Closed-walk bounds for the Γ-matrix Kitaev model on the line graph of the sodalite net, K = (1, 1)

Eight-level systems, each with seven anticommuting Hermitian matrices Γ that square to 1, sit on the infinite line graph of the sodalite net (a site on each of its bonds, with two sites joined if those bonds meet). Its 3D cell has twelve sites (A1 to A12), and A6(1,0,0) is A6 shifted by (1,0,0) cells. Each cell's 36 bonds form two symmetry classes:
class 1, K₁ = 1: A1–A3, A1–A5, A1–A6, A1–A10, A2–A3, A2–A7, A2–A10, A2–A11, A3–A6(1,0,0), A3–A7(0,−1,0), A4–A7, A4–A8, A4–A9, A4–A11, A5–A9(0,−1,0), A5–A10(0,0,1), A5–A12, A6–A8(−1,−1,−1), A6–A12, A7–A8(0,0,−1), A8–A12, A9–A11(−1,0,0), A9–A12, A10–A11(−1,−1,−1) (making a connected net)
class 2, K₂ = 1: A1–A2, A1–A12, A2–A4, A3–A8(0,−1,−1), A3–A10, A4–A12, A5–A6, A5–A11(−1,−1,0), A6–A7(−1,−1,0), A7–A11, A8–A9, A9–A10(0,1,1) (making squares)
A site uses a different Γ for each of its bonds in H = Σ K ΓᵢΓⱼ. Bound the ground-state energy per site, e, without assuming a flux sector.

Bounds are rounded outwards (lower ones down, upper ones up). Gaps come from the printed bounds.

Kitaev's mapping turns H into free Majorana fermions with conserved bond signs uᵢⱼ = −uⱼᵢ = ±1. For the best signs, e = −⟨|ε|⟩/2, averaged over the eigenvalues ε of Mᵢⱼ = iKuᵢⱼ. Row sums show |ε| ≤ 6. The moments μₙ = ⟨εⁿ⟩ count closed walks, and odd loops cancel against their reverses. Let w₁, w₂, w₃ be the mean product of iu around these loops, from −1 (π flux) to 1:
w₁: A1–A2–A10–A3, twelve squares a cell
w₂: A1–A3–A2–A10, six squares a cell
w₃: A1–A2–A4–A12, three squares a cell
With ΣK² = 6 at A1,
  μ₂ = 6
  μ₄ = 66 + 8w₁ + 4w₂ + 2w₃
  μ₆ = 864 + 216w₁ + 108w₂ + 60w₃ + 100v
where −1 ≤ v ≤ 1 averages the 100 further loops a cell that 6 steps can trace.

Cauchy–Schwarz gives e ≥ −√μ₂/2 ≥ −1.2248. An even polynomial that touches t = |ε| from above at 2 and 4 uses more:
  2816 + 1200t² − 48t⁴ + t⁶ − 3456t = (t − 2)²(t − 4)²(44 + 12t + t²) ≥ 0.
Averaging gives 3456⟨|ε|⟩ ≤ 7712 − 168w₁ − 84w₂ − 36w₃ + 100v, which is at most 8100, at w₁ = −1, w₂ = −1, w₃ = −1 and v = 1. So e ≥ −75/64 > −1.1719.

For a trial sector, take u = 1 along each bond as listed, but −1 on A1–A3, A1–A6, A2–A7, A4–A9, A6–A8(−1,−1,−1) and A9–A11(−1,0,0), repeated in every cell. Then w₁ = −1, w₂ = −1 and w₃ = −1, and this sector has μ₄ = 52 and μ₆ = 508. Hölder's inequality gives e ≤ −√(μ₂³/μ₄)/2 ≤ −1.0190, and polynomials under |ε| of degree 8 and 32 give −1.0963 and −1.1304. An uncertified band sum is −1.1313.

Any even polynomial above |ε| on [0, 6] bounds e from below once every loop is given its worst flux. A linear program picks one of each degree, and Sturm's theorem checks it. The last two columns describe the uncertified optimum, and like the gap they use the loop relations.
degree | loop types | e ≥ | with loop relations | relative gap to −1.1304 | touches at t | w₁, w₂, w₃
2 | 0 | −1.2248 | −1.2248 | 8.4% | 2.4 | –
4 | 3 | −1.2011 | −1.2011 | 6.3% | 2.3, 6.0 | −1, −1, −1
6 | 9 | −1.1704 | −1.1465 | 1.4% | 1.5, 3.2 | −0.98, −0.95, −0.95
8 | 41 | −1.1704 | −1.1449 | 1.3% | 1.4, 3.2, 6.0 | −1, −1, −1
10 | 271 | −1.1704 | −1.1400 | 0.85% | 1.3, 2.9, 3.6 | −0.96, −0.92, −0.96
The 3150 loop relations at degree 10 are among the linear inequalities that follow when two loops' signs fix that of a third.

The best lower bound is the table's entry for degree 10 with loop relations, from a separate polynomial that isn't printed. So −1.1400 ≤ e ≤ −1.1304. At degree 10 with the loop relations, w₁ ≥ −0.46 would force e ≥ −1.1301, so over 73% of those squares have π flux; and w₂ ≥ 0.04 would force e ≥ −1.1300, so over 48% of those squares have π flux; and w₃ ≥ −0.04 would force e ≥ −1.1302, so over 52% of those squares have π flux. The 0.0096 between the bounds is too wide for this energy argument to fix the sign of w₂.